Electron capture from hydrogen (n = 2) into Ne⁹⁺ (n = 14)

An electron in ℝ³ has H = −½Δ − 10/r_A − 1/r_B in atomic units, with A and B fixed R apart. In ξ = (r_A+r_B)/R and η = (r_B−r_A)/R, the level 15tσ of NeH¹⁰⁺ has axial angular momentum m = 0, no node in ξ and 14 nodes in η, and 16uσ has one more in η (the names are those of the united atom). How close do their energies E come for 60 ≤ R ≤ 80?

Bounds are rounded outwards (lower ones down, upper ones up). Percentages and the tables' bounds on the gap come from the printed numbers.

A's n = 14 parabolic state with n₁ = 0, n₂ = 13 has E ≈ −25/98 − 1/R − 273/(10R²) − 802.6/R³, and B's n = 2 state with n₂ = 1 has E ≈ −1/8 − 10/R − 30/R² − 60/R³. To order 1/R these uncertified curves meet at 9/(51/392) = 69.2, and with all their terms at 68.3. Their combinations have 13 + 1 = 14 or 15 nodes in η.

With E = −2p²/R², 2r_Ar_B(H−E) is the sum of X = −∂(ξ²−1)∂ + p²(ξ²−1) − 11Rξ on ξ > 1 and Y = −∂(1−η²)∂ + p²(1−η²) − 9Rη on |η| < 1. Both levels use X's lowest eigenvalue α, with Y's 15th or 16th β. Those never coincide, so 15tσ and 16uσ can't cross. As α + β grows with p and vanishes at a level, the level is above a trial energy exactly when α + β > 0 there. On Laguerre and Legendre series, X and Y are diagonal plus a sum of squares. Dropping the squares beyond a cut gives exact floors under α and β, and zeroing the coefficients beyond it gives ceilings.
At R = 67.19 and p = 25.195, 15tσ has α ≤ −704.89 and β ≤ 704.83, so α + β ≤ −0.06, and 16uσ has α ≥ −704.90 and β ≥ 704.91, so α + β ≥ 0.01. In Y, 634.8(1−η²) − 604.7η crests at η = −0.48 with the value 778.8, 74.0 above 15tσ's β ≈ 704.8, so the electron has to tunnel from B to A.

At 67.19, cuts at N Laguerre and L Legendre terms give:
N | L | 15tσ | 16uσ | apart by at least | time
3 | 33 | [−0.432, −0.281] | [−0.367, −0.266] | overlap | 20 ms
3 | 36 | [−0.2878, −0.2812] | [−0.2831, −0.2771] | overlap | 20 ms
3 | 39 | [−0.2832, −0.2812] | [−0.2831, −0.2808] | overlap | 30 ms
4 | 42 | [−0.281319, −0.281283] | [−0.281223, −0.281195] | 0.00006 | 30 ms
4 | 46 | [−0.2812945, −0.2812893] | [−0.2812066, −0.2812012] | 0.0000827 | 30 ms
5 | 46 | [−0.2812896, −0.2812894] | [−0.2812015, −0.2812013] | 0.0000879 | 30 ms

From 60 to 80 the two trade places. The last column has each one's probability (uncertified) of being on B's side of the crest in Y's potential.
R | 15tσ | 16uσ | gap ≤ | on B
60 | [−0.302, −0.301] | [−0.288, −0.287] | 0.015 | >0.99, 0.01
67.05 | [−0.28160, −0.28159] | [−0.28135, −0.28134] | 0.00026 | 0.97, 0.03
67.15 | [−0.28137, −0.28136] | [−0.28126, −0.28125] | 0.00012 | 0.79, 0.21
67.19 | [−0.28128950, −0.28128949] | [−0.28120140, −0.28120139] | 8.82×10⁻⁵ | 0.47, 0.53
67.23 | [−0.28124, −0.28123] | [−0.28113, −0.28112] | 0.00012 | 0.18, 0.82
67.3 | [−0.28118, −0.28117] | [−0.28097, −0.28096] | 0.00022 | 0.04, 0.96
80 | [−0.275, −0.274] | [−0.256, −0.255] | 0.020 | <0.01, >0.99

A table says nothing between its rows, but the product RE falls as R grows, by the virial theorem. So on a stretch [x, y] the gap is at least (y × 16uσ's floor at y − x × 15tσ's ceiling at x)/y. For instance,
on [75, 80], (75×0.276 − 80×0.256)/80 ≥ 0.00275;
on [71.9, 75], (71.9×0.278 − 75×0.265)/75 ≥ 0.00150;
on [70.1, 71.9], (70.1×0.2793 − 71.9×0.2705)/71.9 ≥ 0.00180;
on [67.194, 67.206], (67.194×0.281283 − 67.206×0.281174)/67.206 ≥ 5.87×10⁻⁵;
on [67.183, 67.194], (67.183×0.2813 − 67.194×0.281195)/67.194 ≥ 5.89×10⁻⁵;
on [67.171, 67.183], (67.171×0.281322 − 67.183×0.281213)/67.183 ≥ 5.87×10⁻⁵;
on [61.2, 63.8], (61.2×0.2975 − 63.8×0.284)/63.8 ≥ 0.00137;
on [60, 61.2], (60×0.301 − 61.2×0.287)/61.2 ≥ 0.00809.
29 stretches prove a gap of at least 5.00×10⁻⁵, 45 stretches (1.5 s) prove 8.00×10⁻⁵, and 82 stretches (2.8 s) prove 8.65×10⁻⁵. So the least gap is in [8.65×10⁻⁵, 8.82×10⁻⁵], which fixes it to 2.0%; its top end is 0.071% of hydrogen's n = 2 binding energy.

The slopes of the two series differ by 9/R² + 5.4/R³ − 2228/R⁴ = 0.00190 at R = 67.2. With that, Landau–Zener theory (no bound) gives even odds of capture in one passage at the radial speed π(8.82×10⁻⁵)²/(2 ln 2 × 0.00190) = 9.3×10⁻⁶.